The monomer–dimer gas on a two-dimensional net with coordination 6 and 8

The infinite net has sites A and B in each cell (r₁,r₂). The bonds are A–B, A–B(−1,0), A–B(0,−1), A–B(0,1), A–B(−1,−1), A–B(−1,1), B–B(0,1) and their translates, where a bare letter means cell 0. Dimers cover bonds, no two sharing a site, with activity z = 2. Bound the pressure p = lim (ln Z)/N per site.

Bounds are rounded outwards (lower ones down, upper ones up), and the gaps between them come from the printed numbers.

By Heilmann–Lieb the matching polynomial's roots are real, with squares x ≤ 4(8 − 1) = 28. So p is the mean of g(x) = ½ ln(1 + 2x), whose derivatives alternate in sign. By Godsil, ⟨xᵏ⟩ counts closed walks of length 2k on the tree of self-avoiding paths.

From A, the paths of 1, 2, … steps number 6, 42, 226, 1322, 7086, and the closed walks of 2, 4, … steps 6, 6² + 6×7 = 78, 6³ + 2×6×42 + 6×7² + 226 = 1240, then 21614 and 397088.
From B, the paths of 1, 2, … steps number 8, 44, 268, 1444, 8104, and the closed walks of 2, 4, … steps 8, 8² + 6×5 + 2×7 = 108, 8³ + 2×8×44 + 6×5² + 2×7² + 268 = 1732, then 30252 and 555876.
With four rings of 3 bonds per cell, the mean first departs from that on the tree of all non-reversing paths at k = 3: 1498 − 6×4/2 = 1486.

For k = 0, 1, …, the moments mₖ = ⟨xᵏ⟩ begin 1, 7, 93, 1486, 25933, 476482, 9054228, 176167432. The means of (28 − x)xᵏ begin 21, 103, 1118, 15675, 249642, 4287268.

A Gauss, Radau or Lobatto rule replaces the spectrum by a few weighted nodes with the same moments up to order K, fixing none, one or both ends of x's range as nodes. The others are the roots of a polynomial that is orthogonal under the weight which vanishes at those ends. The rule integrates a Hermite interpolant of g, whose remainder has one sign, so rules with a node at 0 give lower bounds and the others upper bounds.
K = 1: Lobatto gives (3/4) g(0) + (1/4) g(28), so p ≥ 0.505.
   Gauss gives g(7), so p ≤ 1.355.
K = 2: Radau gives (44/93) g(0) + (49/93) g(93/7), so p ≥ 0.873.
   Radau gives (441/485) g(103/21) + (44/485) g(28) ≈ 1.0822 + 0.1834, so p ≤ 1.266.
K = 3: Lobatto gives 0.4111 g(0) + 0.55345 g(1118/103) + 0.03545 g(28) ≈ 0 + 0.8641 + 0.0717, so p ≥ 0.935.
   Gauss, from the roots of 44x² − 835x + 1753, gives 0.6756 g(2.404) + 0.3244 g(16.57) ≈ 0.594 + 0.573, so p ≤ 1.167.
K = 4: Radau, from the roots of 1753x² − 43333x + 203573, gives 0.3108 g(0) + 0.4700 g(6.307) + 0.21918 g(18.412) ≈ 0 + 0.6136 + 0.3981, so p ≥ 1.011.
   Radau, from the roots of 12869x² − 214021x + 364601, gives 0.6177 g(1.927) + 0.36811 g(14.704) + 0.01418 g(28) ≈ 0.4879 + 0.6285 + 0.0287, so p ≤ 1.146.
K = 5: Lobatto, from the roots of 364601x² − 8188476x + 33394131, gives 0.2839 g(0) + 0.4518 g(5.355) + 0.2587 g(17.10) + 0.005569 g(28) ≈ 0 + 0.5558 + 0.4606 + 0.0113, so p ≥ 1.027.
   Gauss, from the roots of 63271x³ − 1916111x² + 14029336x − 14027735, gives 0.49652 g(1.1838) + 0.3442 g(9.608) + 0.1593 g(19.49) ≈ 0.3014 + 0.5174 + 0.2938, so p ≤ 1.113.

Gaps are relative to the last row's midpoint, p ≈ 1.08.
K | p ≥ | p ≤ | gap/p
6 | 1.051 | 1.105 | 5.0%
7 | 1.057 | 1.093 | 3.3%
8 | 1.065 | 1.090 | 2.3%
9 | 1.068 | 1.084 | 1.5%
These rules and 9 exact moments took 0.8 s. The Mayer series begins 7 − 93 + 5944/3 − 51866 ≈ −49971, with growing terms. Over a range of z, K = 8 gives:
z | p ≥ | p ≤
1/2 | 0.6008 | 0.6024
1 | 0.8207 | 0.8283
2 | 1.065 | 1.090
4 | 1.327 | 1.380
8 | 1.598 | 1.693
20 | 1.964 | 2.129

The covered share of the sites is ρ = ⟨zx/(1 + zx)⟩. Its derivatives in x alternate too, and the rules without the top node are Padé approximants. These are the first few.
ρ ≤ 7z/(1 + 7z) ≤ 0.9334
ρ ≥ 49z/(7 + 93z) ≥ 0.5077
ρ ≤ (308z + 1753z²)/(44 + 835z + 1753z²) ≤ 0.8742
ρ ≥ (12271z + 140302z²)/(1753 + 43333z + 203573z²) ≥ 0.6488
ρ ≤ (442897z + 7528574z² + 14027735z³)/(63271 + 1916111z + 14029336z² + 14027735z³) ≤ 0.8316
K = 9 gives 0.739 ≤ ρ ≤ 0.788. The Bethe approximation, which ignores rings, gives p ≈ 1.0770, and that is not excluded by the bounds.